The lowest σ level of charges 4 and −1 at R = 0.17, by local energies

In atomic units and in the 3D continuum, one electron has h = −∇²/2 − 4/r₁ + 1/r₂, with the two centres fixed 0.17 apart. Bound its lowest energy E.

Final and intermediate bounds are rounded outwards (lower ones down, upper ones up), with their coefficients and those of P rounded in the safe direction. Gaps come from the printed bounds.

1. One centre. Dropping 1/r₂ leaves an atom: E ≥ −4²/2 = −8.

2. Separation. Put ξ = (r₁ + r₂)/0.17, η = (r₂ − r₁)/0.17, x = (1 − η)/2 and ψ = (ξ + c)^σ·e^(βη − pξ)P(x), with σ = 0.51/(2p) − 1. Then hψ/ψ + 2p²/0.17² = (GP/P − f)/(2r₁r₂), where y = 1/(ξ + c),
f = σ[2pc + σ + 1 − 2(p(c² − 1) + cσ)y + (σ − 1)(c² − 1)y²] and GP = x(1 − x)(4(p² − β²)P + 4βP′ − P″) + (1 − 2x)((2β − 0.85)P − P′).
By Barta's inequality, P > 0 and GP ≥ P·max f prove that h is at least −2p²/R², with R the distance between the centres. P comes from the power series, and a polynomial is nonnegative on [0, 1] if its coefficients' running sums are.
At p = 0.29, σ = 0.51/0.58 − 1 ≈ −0.12069, and c = 1 gives f ≤ −0.176 − 0.029y ≤ −0.176 for 0 < y ≤ 1/2.
With β = 0.375, P = 1 has GP + 0.176P = 0.076 − 0.0261x + 0.2261x², with running sums 0.076, 0.0499, 0.276.
So E ≥ −2·0.29²/0.17² = −1682/289 ≥ −5.82007.
At p = 0.27, σ = 0.51/0.54 − 1 ≈ −0.055556, and c = 1.05 gives f ≤ −0.0839 − 0.0034y + 0.0061y² ≤ −0.0839 for 0 < y ≤ 1/2.05.
With β = 0.25, P = 1 − 0.27x has GP + 0.0839P = 0.0039 + 0.003447x + 0.028168x² + 0.011232x³, with running sums 0.0039, 0.007347, 0.035515, 0.046747.
So E ≥ −2·0.27²/0.17² = −1458/289 ≥ −5.04499.
At p = 0.2681, σ = 0.51/0.5362 − 1 ≈ −0.048862, and c = 1.05 gives f ≤ −0.07398 − 0.00232y + 0.00526y² ≤ −0.07386 for 0 < y ≤ 1/2.05.
With β = 0.25, P = 1 − 0.277x − 0.005x² has GP + 0.07386P = 0.00086 + 0.00300122x − 0.00342013188x² + 0.01670283968x³ + 0.0001875522x⁴, with running sums 0.00086, 0.00386122, 0.00044108812, 0.0171439278, 0.01733148.
So E ≥ −2·0.2681²/0.17² ≥ −4.97423.
At p = 0.2674, σ = 0.51/0.5348 − 1 ≈ −0.046372, and c = 1.045 gives f ≤ −0.07013 − 0.00221y + 0.00447y² ≤ −0.07013 for 0 < y ≤ 1/2.045.
With β = 0.2, P = 1 − 0.3799x + 0.0266x² − 0.0022x³ has GP + 0.07013P = 0.00003 + 0.000203653x − 0.000017176096x² + 0.00175920176x³ − 0.000329117952x⁴ + 0.000277224288x⁵, with running sums 0.00003, 0.000233653, 0.000216476904, 0.001975678664, 0.001646560712, 0.001923785.
So E ≥ −2·0.2674²/0.17² ≥ −4.94829.

3. A trial state. Take e^(−0.275ξ)Y with Y = 1 + 0.42η + 0.07η². The volume element is (ξ² − η²)dξ dη. So for charges Z₁ and Z₂ and a decay rate w in ξ, ⟨h⟩ = 2⟨w²(ξ² − 1) + (1 − η²)Y′²/Y² − R(Z₁ + Z₂)ξ − R(Z₁ − Z₂)η⟩/(R²⟨ξ² − η²⟩), with separate averages over ξ and η. The weight e^(−0.55ξ) on ξ > 1 gives ⟨ξ⟩ = 31/11 and ⟨ξ²⟩ = 1361/121. Also
Y² = 1 + 0.84η + 0.3164η² + 0.0588η³ + 0.0049η⁴ and (1 − η²)Y′² = 0.1764 + 0.1176η − 0.1568η² − 0.1176η³ − 0.0196η⁴.
The weight Y² has mean about 1.10644667 on |η| < 1, and gives ⟨η⟩ ≈ 0.2636910, ⟨η²⟩ ≈ 0.3590895 and ⟨(1 − η²)Y′²/Y²⟩ ≈ 0.1086481. So
⟨h⟩ ≈ 2(0.275²·10.24793 + 0.1086481 − 0.51·2.818182 − 0.85·0.2636910)/(0.17²(11.24793 − 0.3590895)), and ⟨h⟩ ≤ −4.94307.

Result: −4.94829 ≤ E ≤ −4.94307. Relative to the trial state's total binding, 4.94307, the gaps are 61.8% (one centre), 17.7% (P of degree 0), 2.1% (P of degree 1), 0.63% (P of degree 2) and 0.11% (P of degree 3). Numerical separation gives −4.94401 (uncertified), 0.00428 above the lower bound and 0.00094 below the upper. At p = 0.2674, the best functions of ξ and η would have max f ≈ −0.070349 and min GP/P ≈ −0.069679 (uncertified), where the proof has −0.07013 for both.
With the centres' own energy −4/0.17, the total lies between −28.47771 and −28.47248, at least 20.47248 below the separated limit −8.

Second case. One electron has h = −∇²/2 − 4/r₁ + 1/r₂, with the two centres fixed 0.29 apart.

1. One centre. As in the last case.

2. Separation. Put ξ = (r₁ + r₂)/0.29, η = (r₂ − r₁)/0.29, x = (1 − η)/2 and ψ = (ξ + c)^σ·e^(βη − pξ)P(x), with σ = 0.87/(2p) − 1. Then hψ/ψ + 2p²/0.29² = (GP/P − f)/(2r₁r₂), where y = 1/(ξ + c),
f = σ[2pc + σ + 1 − 2(p(c² − 1) + cσ)y + (σ − 1)(c² − 1)y²] and GP = x(1 − x)(4(p² − β²)P + 4βP′ − P″) + (1 − 2x)((2β − 1.45)P − P′).
At p = 0.51, σ = 0.87/1.02 − 1 ≈ −0.14706, and c = 1.1 gives f ≤ −0.290 − 0.016y + 0.036y² ≤ −0.289 for 0 < y ≤ 1/2.1.
With β = 0.6, P = 1 has GP + 0.289P = 0.039 + 0.1004x + 0.3996x², with running sums 0.039, 0.1394, 0.539.
So E ≥ −2·0.51²/0.29² = −5202/841 ≥ −6.1855.
At p = 0.485, σ = 0.87/0.97 − 1 ≈ −0.10309, and c = 1.07 gives f ≤ −0.1994 − 0.0082y + 0.0165y² ≤ −0.1994 for 0 < y ≤ 1/2.07.
With β = 0.45, P = 1 − 0.351x has GP + 0.1994P = 0.0004 + 0.0201606x + 0.0688541x² + 0.0459459x³, with running sums 0.0004, 0.0205606, 0.0894147, 0.1353606.
So E ≥ −2·0.485²/0.29² = −9409/1682 ≥ −5.5940.
At p = 0.482, σ = 0.87/0.964 − 1 ≈ −0.097510, and c = 1.07 gives f ≤ −0.1885 − 0.0067y + 0.0156y² ≤ −0.1880 for 0 < y ≤ 1/2.07.
With β = 0.5, P = 1 − 0.262x − 0.038x² has GP + 0.1880P = 0.00194x + 0.007384448x² + 0.101962304x³ − 0.002686752x⁴, with running sums 0, 0.00194, 0.009324448, 0.111286752, 0.1086.
So E ≥ −2·0.482²/0.29² ≥ −5.5250.
At p = 0.479, σ = 0.87/0.958 − 1 ≈ −0.091858, and c = 1.064 gives f ≤ −0.17705 − 0.00633y + 0.01325y² ≤ −0.17700 for 0 < y ≤ 1/2.064.
With β = 0.375, P = 1 − 0.523x + 0.0495x² − 0.0077x³ has GP + 0.17700P = 0.000293x + 0.000144428x² + 0.00116574x³ + 0.0035488992x⁴ + 0.0027355328x⁵, with running sums 0, 0.000293, 0.000437428, 0.001603168, 0.0051520672, 0.0078876.
So E ≥ −2·0.479²/0.29² ≥ −5.4564.

3. A trial state. Take e^(−0.5ξ)Y with Y = 1 + 0.7η + 0.2η². The weight e^(−ξ) on ξ > 1 gives ⟨ξ⟩ = 2 and ⟨ξ²⟩ = 5. Also
Y² = 1 + 1.4η + 0.89η² + 0.28η³ + 0.04η⁴ and (1 − η²)Y′² = 0.49 + 0.56η − 0.33η² − 0.56η³ − 0.16η⁴.
The weight Y² has mean 1957/1500 on |η| < 1, and gives ⟨η⟩ = 784/1957, ⟨η²⟩ = 5429/13699 and ⟨(1 − η²)Y′²/Y²⟩ = 522/1957. So
⟨h⟩ ≈ 2(0.5²·4 + 0.266735 − 0.87·2 − 1.45·0.400613)/(0.29²(5 − 0.396306)), and ⟨h⟩ ≤ −5.4454.

Result: −5.4564 ≤ E ≤ −5.4454. Relative to the trial state's total binding, 5.4454, the gaps are 46.9% (one centre), 13.6% (P of degree 0), 2.7% (P of degree 1), 1.5% (P of degree 2) and 0.20% (P of degree 3). Numerical separation gives −5.4490 (uncertified). At p = 0.479, the best functions of ξ and η would have max f ≈ −0.177536 and min GP/P ≈ −0.176107 (uncertified), where the proof has −0.17700 for both.
With the centres' own energy −4/0.29, the total lies between −19.2496 and −19.2385, at least 11.2385 below the separated limit −8.

Third case. One electron has h = −∇²/2 − 4/r₁ + 1/r₂, with the two centres fixed 0.48 apart.

1. One centre. As in the last case.

2. Separation. Put ξ = (r₁ + r₂)/0.48, η = (r₂ − r₁)/0.48, x = (1 − η)/2 and ψ = (ξ + c)^σ·e^(βη − pξ)P(x), with σ = 1.44/(2p) − 1. Then hψ/ψ + 2p²/0.48² = (GP/P − f)/(2r₁r₂), where y = 1/(ξ + c),
f = σ[2pc + σ + 1 − 2(p(c² − 1) + cσ)y + (σ − 1)(c² − 1)y²] and GP = x(1 − x)(4(p² − β²)P + 4βP′ − P″) + (1 − 2x)((2β − 2.4)P − P′).
At p = 0.89, σ = 1.44/1.78 − 1 ≈ −0.19101, and c = 1.1 gives f ≤ −0.528 − 0.008y + 0.048y² ≤ −0.520 for 0 < y ≤ 1/2.1.
With β = 1, P = 1 has GP + 0.520P = 0.12 − 0.0316x + 0.8316x², with running sums 0.12, 0.0884, 0.92.
So E ≥ −2·0.89²/0.48² = −7921/1152 ≥ −6.8759.
At p = 0.85, σ = 1.44/1.7 − 1 ≈ −0.15294, and c = 1.07 gives f ≤ −0.4077 − 0.0123y + 0.0256y² ≤ −0.4076 for 0 < y ≤ 1/2.07.
With β = 0.8, P = 1 − 0.4x has GP + 0.4076P = 0.0076 + 0.00696x + 0.178x² + 0.132x³, with running sums 0.0076, 0.01456, 0.19256, 0.32456.
So E ≥ −2·0.85²/0.48² = −7225/1152 ≥ −6.2718.
At p = 0.8407, σ = 1.44/1.6814 − 1 ≈ −0.14357, and c = 1.066 gives f ≤ −0.38029 − 0.01102y + 0.02239y² ≤ −0.38029 for 0 < y ≤ 1/2.066.
With β = 0.7, P = 1 − 0.6198x + 0.069x² − 0.0168x³ has GP + 0.38029P = 0.00009 + 0.000162218x + 0.000141775992x² + 0.016553713248x³ + 0.033122308632x⁴ + 0.014567380128x⁵, with running sums 0.00009, 0.000252218, 0.000393993992, 0.01694770724, 0.050070015872, 0.064637396.
So E ≥ −2·0.8407²/0.48² ≥ −6.1353.
At p = 0.8399, σ = 1.44/1.6798 − 1 ≈ −0.14276, and c = 1.066 gives f ≤ −0.37800 − 0.01074y + 0.02225y² ≤ −0.37798 for 0 < y ≤ 1/2.066.
With β = 0.6, P = 1 − 0.8221x + 0.21x² − 0.0469x³ + 0.0037x⁴ − 0.0009x⁵ has GP + 0.37798P = 0.00008 + 0.000270682x − 0.000170861684x² + 0.000954248084x³ − 0.000867407476x⁴ + 0.006215256824x⁵ + 0.002284051016x⁶ + 0.001243555236x⁷, with running sums 0.00008, 0.000350682, 0.000179820316, 0.0011340684, 0.000266660924, 0.006481917748, 0.008765968764, 0.010009524.
So E ≥ −2·0.8399²/0.48² ≥ −6.1236.

3. A trial state. Take e^(−0.88ξ)Y with Y = 1 + 1.2η + 0.55η². The weight e^(−1.76ξ) on ξ > 1 gives ⟨ξ⟩ = 69/44 and ⟨ξ²⟩ = 2693/968. Also
Y² = 1 + 2.4η + 2.54η² + 1.32η³ + 0.3025η⁴ and (1 − η²)Y′² = 1.44 + 2.64η − 0.23η² − 2.64η³ − 1.21η⁴.
The weight Y² has mean 11443/6000 on |η| < 1, and gives ⟨η⟩ = 6384/11443, ⟨η²⟩ = 37151/80101 and ⟨(1 − η²)Y′²/Y²⟩ = 6728/11443. So
⟨h⟩ ≈ 2(0.88²·1.78202 + 0.587958 − 1.44·1.56818 − 2.4·0.557896)/(0.48²(2.78202 − 0.463802)), and ⟨h⟩ ≤ −6.1004.

Result: −6.1236 ≤ E ≤ −6.1004. Relative to the trial state's total binding, 6.1004, the gaps are 31.1% (one centre), 12.7% (P of degree 0), 2.8% (P of degree 1), 0.57% (P of degree 3) and 0.38% (P of degree 5). Numerical separation gives −6.1187 (uncertified). At p = 0.8399, the best functions of ξ and η would have max f ≈ −0.378685 and min GP/P ≈ −0.377412 (uncertified), where the proof has −0.37798 for both.
With the centres' own energy −4/0.48, the total lies between −14.4570 and −14.4337, at least 6.4337 below the separated limit −8.